Cutting planes from counting electrons and coupling spins: the valence electrons of FeH₂ with its Fe–H3 bond stretched to 3.80 Å

FeH₂, bent to 120°, with its Fe–H3 bond stretched from 1.60 to 3.80 Å. Bond lengths in Å: Fe–H2 1.60. We keep 10 electrons in 8 localized ROHF/def2-SVP orbitals of the quintet, and freeze the other 18. Filled in the mean field: 1 = d(Fe), 2 = σ(Fe–H2), 3 = σ(Fe–H3). Half filled: 4 = d′(Fe), 5 = d′′(Fe), 6 = d′′′(Fe), 7 = d′′′′(Fe). Empty: 8 = σ*(H2–Fe–H3).

H = Σ h_pq E_pq + ½ Σ (pq|rs)(E_pq E_rs − δ_qr E_ps), where E_pq = a_p†a_q + b_p†b_q, and a and b annihilate up and down electrons. Our bounds are for this finite model, defined by these rounded integrals, with h_pq = h_qp, (pq|rs) = (qp|rs) = (rs|pq) and all others zero. Repulsion integrals under 8 were replaced by their mean field. All energies are in millihartree.
h11 = −5953, h22 = −3463, h33 = −2037, h44 = −6024, h55 = −6053, h66 = −5898, h77 = −6014, h88 = −2636, h12 = 5, h13 = 1, h14 = −1, h16 = 2, h18 = −24, h23 = −139, h24 = 242, h26 = 563, h28 = 58, h34 = −1, h36 = −205, h38 = 441, h46 = 54, h48 = −145, h57 = −1, h68 = −281
(11|11) = 903, (11|22) = 354, (11|33) = 192, (11|44) = 839, (11|55) = 850, (11|66) = 819, (11|77) = 877, (11|88) = 297, (22|22) = 523, (22|33) = 145, (22|44) = 370, (22|55) = 370, (22|66) = 370, (22|77) = 355, (22|88) = 282, (33|33) = 354, (33|44) = 194, (33|55) = 192, (33|66) = 192, (33|77) = 192, (33|88) = 244, (44|44) = 929, (44|55) = 870, (44|66) = 859, (44|77) = 851, (44|88) = 299, (55|55) = 937, (55|66) = 849, (55|77) = 861, (55|88) = 300, (66|66) = 885, (66|77) = 831, (66|88) = 298, (77|77) = 930, (77|88) = 297, (88|88) = 265
(14|14) = 38, (15|15) = 35, (16|16) = 37, (17|17) = 20, (24|24) = 9, (26|26) = 22, (28|28) = 60, (38|38) = 93, (45|45) = 31, (46|46) = 24, (47|47) = 39, (56|56) = 31, (57|57) = 36, (67|67) = 37, (68|68) = 11
(11|18) = 8, (11|23) = 22, (11|24) = −36, (11|26) = −88, (11|28) = −25, (11|36) = 31, (11|38) = −76, (11|46) = −14, (11|48) = 23, (11|68) = 49, (22|28) = 107, (22|36) = 14, (22|38) = −44, (22|48) = 11, (22|68) = 23, (33|23) = −20, (33|28) = −25, (33|36) = −15, (33|38) = 101, (33|68) = −9, (44|16) = −14, (44|23) = 21, (44|24) = −47, (44|26) = −96, (44|28) = −22, (44|36) = 32, (44|38) = −76, (44|46) = −11, (44|48) = 29, (44|57) = 9, (44|68) = 54, (55|14) = 13, (55|16) = 12, (55|18) = 9, (55|23) = 21, (55|24) = −44, (55|26) = −95, (55|28) = −22, (55|36) = 32, (55|38) = −76, (55|48) = 28, (55|68) = 54, (66|14) = −12, (66|23) = 20, (66|24) = −41, (66|26) = −101, (66|28) = −20, (66|36) = 33, (66|38) = −74, (66|46) = −11, (66|48) = 26, (66|57) = −8, (66|68) = 57, (77|18) = 8, (77|23) = 22, (77|24) = −37, (77|26) = −90, (77|28) = −26, (77|36) = 31, (77|38) = −76, (77|46) = −15, (77|48) = 24, (77|68) = 50, (88|26) = −9, (88|28) = 19, (88|38) = 12, (88|68) = 8
(14|57) = 12, (15|47) = −11, (15|67) = 11, (16|57) = −12, (23|38) = −19, (26|28) = 13, (26|68) = −10, (28|38) = −8, (36|38) = −14, (38|68) = −11, (45|67) = −14, (47|56) = 14

How far can a lower bound on the energy E of the lowest quintet be raised by linear inequalities that can be derived by hand, with no new matrix conditions? The variational 2-RDM (two-electron reduced density matrix) lower bound, or bootstrap, is a semidefinite program. Its unknowns are the one- and two-body moments (expectation values), and it minimizes ⟨H⟩ under conditions that the true state meets. The moments that it finds, the minimizer, need not be those of any state. They can be taken real, and averaged over spin rotations and the changes of orbitals' signs that leave H unchanged. For an open shell, averaging over rotations makes the program smaller but the bound weaker. We start with the sum rules ⟨N⟩ = 10, ⟨E_pq N⟩ = 10⟨E_pq⟩ and ⟨S²⟩ = 6, and with ⟨O†O⟩ ≥ 0 for every O that removes two electrons (the P condition), adds two (Q) or moves one (G). At each step we try several further conditions, and keep the cheapest that gains at least two thirds as much as the best.

For orbital 1, say, n1 = E11, m1 = 2 − n1, q1 = n1 − 1, S1 is its spin, and z1, s1 and d1 project on zero, single and double occupation. A configuration lists the number of electrons in each orbital. The upper bound comes from a trial state, here the lowest quintet eigenvector, at −26383.100. Its main configurations, with their weights rounded down, are 22211110 86.6%, 22011112 6.6%, 22111111 3.3%, 21111112 0.66%, 22111210 0.60%, 20211112 0.46%. Numbers are computed in floating point unless they are called proved. Proved bounds are rounded outwards. Unproved energies and gains can be off by 1 in their last digit, as we round them so that they add up. Working uses the printed numbers, an expectation value given without working uses the unrounded moments, and a 0 may be a small number rounded.

Step 1. P, Q and G give −26416.236, which leaves a gap of 33.136. We show a few of the moments, rounded, in units of 10⁻³. We mostly pick ones that differ a lot from the trial state's, or that a test below depends on.
moment | meaning | trial state | minimizer
m1 | holes in d(Fe) | 0 | 763
z3 | σ(Fe–H3) empty | 71 | 73
m1q7 | holes in d(Fe) times excess electrons in d′′′′(Fe) | 0 | 335
S1·S4 | spin correlation of d(Fe) and d′(Fe) | 0 | 160
S3·S5 | spin correlation of σ(Fe–H3) and d′′(Fe) | 11 | 56
S3·S6 | spin correlation of σ(Fe–H3) and d′′′(Fe) | 10 | −54
E74E56 | electrons from d′(Fe) to d′′′′(Fe) and from d′′′(Fe) to d′′(Fe) | 0 | −112
Against the trial state, the minimizer changes the terms of H that move no electrons by +18.63. Among the others, it saves most on moving two electrons from d′(Fe) and d′′′(Fe) to d′′(Fe) and d′′′′(Fe) (−6.26), then an electron from σ(Fe–H2) to d′′′(Fe) (−5.40), then an electron from d′′′(Fe) to σ*(H2–Fe–H3) (−3.86).

To find the numbered tests, we scan thousands of simple inequalities at the minimizer, and pick a few that it breaks, favouring short ones with a large estimated gain.

(1) The spin of d′′(Fe) can couple to σ(Fe–H3) only while that holds one electron, and S3·S5 is −¾ in a singlet and ¼ in a triplet. So S3·S5 ≤ ¼ s3.
⟨¼ s3 − S3·S5⟩ = ¼(107) − 56 = −29.25, which is impossible. The trial state gives 1.4.

(2) X = m1 − q7, or 3 less the electrons in d(Fe) and d′′′′(Fe), takes integer values, so X² ≥ X.
⟨X⟩ = ⟨m1 − q7⟩ = 763 − 227 = 536
⟨X²⟩ = ⟨1 + m1 + 2 z1 − s7 − 2 m1q7⟩ = 1000 + 763 + 2(1) − 772 − 2(335) = 323
⟨½X(X − 1)⟩ = ½(323) − ½(536) = −106.5, which is impossible. The trial state gives 0.

(3) An odd number of electrons in σ(Fe–H2), σ(Fe–H3), d′′′(Fe) and σ*(H2–Fe–H3) leaves a net spin. With Y = m2 + m3 − q6 − n8 and T = S2 + S3 + S6 + S8, Y + 2Tz is odd, so its square is at least 1, and averaging over rotations gives 3Y² + 4T² ≥ 3.
⟨Y²⟩ = ⟨1 + m2 + m3 + n8 + 2 z2 + 2 z3 − s6 + 2 d8 + 2 m2m3 − 2 m2q6 − 2 m2n8 − 2 m3q6 − 2 m3n8 + 2 q6n8⟩ = 1000 + 47 + 254 + 261 + 2(12) + 2(73) − 792 + 2(104) + 2(22) − 2(13) − 2(78) − 2(62) − 2(393) + 2(34) = 168
⟨T²⟩ = ⟨¾ s2 + ¾ s3 + ¾ s6 + ¾ s8 + 2 S2·S3 + 2 S2·S6 + 2 S2·S8 + 2 S3·S6 + 2 S3·S8 + 2 S6·S8⟩ = ¾(24) + ¾(107) + ¾(792) + ¾(53) + 2(−3) + 2(−20) + 2(1) + 2(−54) + 2(−10) + 2(−48) = 464
⟨3Y² + 4T² − 3⟩ = 3(168) + 4(464) − 3000 = −640, which is impossible. The trial state gives 60.

A condition's cost is its number of Lagrange multipliers: one for an equation or inequality, and r(r + 1)/2 for each spin block with r rows, which makes 6304 for P, Q and G. Its gain is the rise in the bound when we add it and solve again.
condition | cost | gain
(1) alone | 1 | 0.167
(2) alone | 1 | 3.678
(3) alone | 1 | 0.467
(1), (2) and (3) | 3 | 4.202
(2) for every choice of orbitals | 28 | 4.193
(1) for every choice of orbitals | 56 | 0.506
We keep (2) alone, and the gap falls to 29.458.

Step 2.
moment | meaning | trial state | minimizer
d8 | σ*(H2–Fe–H3) doubly occupied | 80 | 104
m1 | holes in d(Fe) | 0 | 786
s5 | d′′(Fe) singly occupied | 1000 | 768
m1q5 | holes in d(Fe) times excess electrons in d′′(Fe) | 0 | 274
E61E57 | electrons from d(Fe) to d′′′(Fe) and from d′′′′(Fe) to d′′(Fe) | 0 | 119

(4) The spin of σ*(H2–Fe–H3) can't pair fully with d′(Fe) and d′′′(Fe) at once. They have spin j ≤ 1, and its product with a spin ½ is at least −(j + 1)/2. So S8·(S4 + S6) ≥ −s8.
⟨s8 + S4·S8 + S6·S8⟩ = 58 + (−35) + (−53) = −30, which is impossible. The trial state gives 22. Mixing in 30/52 ≈ 58% of the trial state would repair it, so alone it can close at most that much of the gap.

(5) X = m1 − q5 − q7, or 4 less the electrons in d(Fe), d′′(Fe) and d′′′′(Fe), takes integer values, so X² ≥ X.
⟨X⟩ = ⟨m1 − q5 − q7⟩ = 786 − 231 − 218 = 337
⟨X²⟩ = ⟨2 + m1 + 2 z1 − s5 − s7 − 2 m1q5 − 2 m1q7 + 2 q5q7⟩ = 2000 + 786 + 2(1) − 768 − 781 − 2(274) − 2(219) + 2(−10) = 233
⟨½X(X − 1)⟩ = ½(233) − ½(337) = −52, which is impossible. The trial state gives 0.

(6) While d′′(Fe) holds one electron, the other orbitals have spin 3/2 or 5/2, to make 2 in all. Then S5·S = ½(S² + S5² − (S − S5)²) is 3/2 or −1. So S5·S ≤ (3/2) s5.
⟨S5·S⟩ = ⟨¾ s5 + S1·S5 + S2·S5 + S3·S5 + S4·S5 + S5·S6 + S5·S7 + S5·S8⟩ = ¾(768) + 127 + 2 + 56 + 152 + 149 + 135 + 13 = 1210
⟨(3/2) s5 − S5·S⟩ = (3/2)(768) − 1210 = −58, which is impossible. The trial state gives 1.3.

condition | cost | gain
(4) alone | 1 | 0.109
(5) alone | 1 | 0.473
(6) alone | 1 | 0.272
(3) alone | 1 | 0.415
(4), (5) and (6) | 3 | 0.785
(6) for every choice of orbitals | 8 | 0.900
(5) for every choice of orbitals | 56 | 0.599
(1) for every choice of orbitals | 56 | 0.467
(4) for every choice of orbitals | 168 | 0.138
We keep (4), (5) and (6), and the gap falls to 28.673.

Step 3.
moment | meaning | trial state | minimizer
m1 | holes in d(Fe) | 0 | 781
q7 | excess electrons in d′′′′(Fe) | 0 | 227
S1·S3 | spin correlation of d(Fe) and σ(Fe–H3) | 0 | 54
S1·S4 | spin correlation of d(Fe) and d′(Fe) | 0 | 156
E62 | an electron from σ(Fe–H2) to d′′′(Fe) | −31 | −40

(7) X = q4 + q6 + q7, the electrons in d′(Fe), d′′′(Fe) and d′′′′(Fe) less 3, takes integer values, so X² ≥ X.
⟨X⟩ = ⟨q4 + q6 + q7⟩ = 171 + 189 + 227 = 587
⟨X²⟩ = ⟨3 − s4 − s6 − s7 + 2 q4q6 + 2 q4q7 + 2 q6q7⟩ = 3000 − 828 − 801 − 771 + 2(−3) + 2(−14) + 2(−21) = 524
⟨½X(X − 1)⟩ = ½(524) − ½(587) = −31.5, which is impossible. The trial state gives 3.2.

(8) The spin of d(Fe) can couple to σ(Fe–H3) only while that holds one electron. So S1·S3 ≤ ¼ s3.
⟨¼ s3 − S1·S3⟩ = ¼(108) − 54 = −27, which is impossible. The trial state gives 12.8. So alone it can close at most 27/39.8 ≈ 68% of the gap.

A triangle inequality says that the probabilities of an occupation pattern on three spin orbitals and of its opposite have a nonnegative sum.
condition | cost | gain
(7) alone | 1 | 0.127
(8) alone | 1 | 0.161
(3) alone | 1 | 0.248
(7) for every choice of orbitals | 56 | 0.127
(8) for every choice of orbitals | 56 | 0.437
(1) for every choice of orbitals | 56 | 0.437
all triangle inequalities | 1120 | 0.045
We keep (8) for every choice of orbitals, and the gap falls to 28.236.

In one more step we solve with 5 conditions, but the one that we would keep narrows the gap by under 1%. We stop without it.

Erdahl's T1 condition is ⟨O†O + OO†⟩ ≥ 0 for any sum O of products of three annihilators. The three-body terms cancel. T2 is like T1, but for products of a creator followed by two annihilators. T2′ extends T2 by letting each of its two squares add its own single annihilators, on any of the same orbitals, to O.
These three additions cost 60, and close 15% of the gap. Leaving out each addition in turn would lose 3.537, 0.755 and 0.437. For comparison, P, Q and G would leave 29.053 with all of T1 at a cost of 15792, or 14.930 with all of T2′ at a cost of 164856. On top of all of T2′, our inequalities would still gain 1.530, so it doesn't imply them all.

For the member of the multiplet with Sz = S, which S₊ annihilates, instead of the average over rotations, P, Q and G alone would cost 18200 and leave an energy gap of 0.583.

For the conditions that we kept, the Lagrange multipliers write H as a constant plus terms with nonnegative expectation values (a sum-of-squares certificate, too long to print). Rounding them and the trial state, checking in exact arithmetic and rounding the result outwards proves −26411.336 ≤ E ≤ −26383.099.
Evaluating the certificate in the trial state shows where the remaining gap is, rounded so as to add up: 0.610 in P, 2.104 in Q, 25.328 in G, 0.001 in (2), 0.016 in (4), (5) and (6) and 0.177 in (8) for every choice of orbitals.